Closed-walk bounds for the Γ-matrix Kitaev model on the stacked Cairo pentagonal lattice, K = (3, 2, 2, 3)

Eight-level systems, each with seven anticommuting Hermitian matrices Γ that square to 1, sit on the infinite stacked Cairo pentagonal lattice (identical layers directly above each other). Its 3D cell has six sites (A1, A2, B1 to B4), and B2(0,−1,0) is B2 shifted by (0,−1,0) cells. Each cell's 16 bonds form four symmetry classes:
class 1, K₁ = 3: A1–B1, A1–B2(0,−1,0), A1–B3, A1–B4, A2–B1(1,0,0), A2–B2, A2–B3, A2–B4(1,1,0) (in a layer, making sheets)
class 2, K₂ = 2: B1–B2, B3–B4(1,0,0) (in a layer, making dimers)
class 3, K₃ = 2: A1–A1(0,0,1), A2–A2(0,0,1) (between layers, making chains)
class 4, K₄ = 3: B1–B1(0,0,1), B2–B2(0,0,1), B3–B3(0,0,1), B4–B4(0,0,1) (between layers, making chains)
A site uses a different Γ for each of its bonds in H = Σ K ΓᵢΓⱼ. Bound the ground-state energy per site, e, without assuming a flux sector.

Bounds are rounded outwards (lower ones down, upper ones up), and any percentage after “over” down. Gaps come from the printed bounds.

Kitaev's mapping turns H into free Majorana fermions with conserved bond signs uᵢⱼ = −uⱼᵢ = ±1. For the best signs, e = −⟨|ε|⟩/2, averaged over the eigenvalues ε of Mᵢⱼ = iKuᵢⱼ. Row sums show |ε| ≤ 16. The moments μₙ = ⟨εⁿ⟩ count closed walks, and odd loops cancel against their reverses. Let w₁, w₂ be the mean product of iu around these loops, from −1 (π flux) to 1:
w₁: A1–B1–B1(0,0,1)–A1(0,0,1), eight squares a cell
w₂: B1–B2–B2(0,0,1)–B1(0,0,1), two squares a cell
With ΣK² = 44 at A1 and 40 at B1,
  μ₂ = 124/3
  μ₄ = 9236/3 + 576w₁ + 96w₂
  μ₆ = 825016/3 + 118368w₁ + 19296w₂ + 30024v
where −1 ≤ v ≤ 1 averages the 34 further loops a cell that 6 steps can trace.

Cauchy–Schwarz gives e ≥ −√μ₂/2 ≥ −3.2146. An even polynomial that touches t = |ε| from above at 5 and 9 uses more:
  488025 + 35671t² − 257t⁴ + t⁶ − 246960t = (t − 5)²(t − 9)²(241 + 28t + t²) ≥ 0.
Averaging gives 246960⟨|ε|⟩ ≤ 4338643/3 − 29664w₁ − 5376w₂ + 30024v, which is at most 4533835/3, at w₁ = −1, w₂ = −1 and v = 1. So e ≥ −906767/296352 > −3.0598.

For a trial sector, take u = 1 along each bond as listed, but −1 on A1–B3, B1–B2, A1–A1(0,0,1), A2–A2(0,0,1), A1(0,0,1)–B3(0,0,1), B3(0,0,1)–B4(1,0,1), A1(0,0,1)–A1(0,0,2) and A2(0,0,1)–A2(0,0,2), repeated by (1,0,1), (0,1,1) and (0,0,2). Then w₁ = −1 and w₂ = −1, and this sector has μ₄ = 7220/3 and μ₆ = 502096/3. Hölder's inequality gives e ≤ −√(μ₂³/μ₄)/2 ≤ −2.7083, and polynomials under |ε| of degree 8 and 32 give −2.9282 and −3.0156. An uncertified band sum is −3.0186.

Any even polynomial above |ε| on [0, 16] bounds e from below once every loop is given its worst flux. A linear program picks one of each degree, and Sturm's theorem checks it. The last two columns describe the uncertified optimum, and like the gap they use the loop relations.
degree | loop types | e ≥ | with loop relations | relative gap to −3.0156 | touches at t | w₁, w₂
2 | 0 | −3.2146 | −3.2146 | 6.6% | 6.4 | –
4 | 2 | −3.1589 | −3.1589 | 4.8% | 6.2, 16.0 | −1, −1
6 | 8 | −3.0579 | −3.0579 | 1.4% | 4.6, 8.7 | −1, −1
8 | 34 | −3.0579 | −3.0526 | 1.2% | 4.5, 8.6, 16.0 | −1, −1
10 | 226 | −3.0579 | −3.0362 | 0.68% | 3.7, 7.2, 9.8 | −0.99, −0.99
The 5282 loop relations at degree 10 are among the linear inequalities that follow when two loops' signs fix that of a third.

The best lower bound is the table's entry for degree 10 with loop relations, from a separate polynomial that isn't printed. So −3.0362 ≤ e ≤ −3.0156. At degree 10 with the loop relations, w₁ ≥ −0.77 would force e ≥ −3.0154, so over 88% of those squares have π flux; and w₂ ≥ −0.17 would force e ≥ −3.0154, so over 58% of those squares have π flux.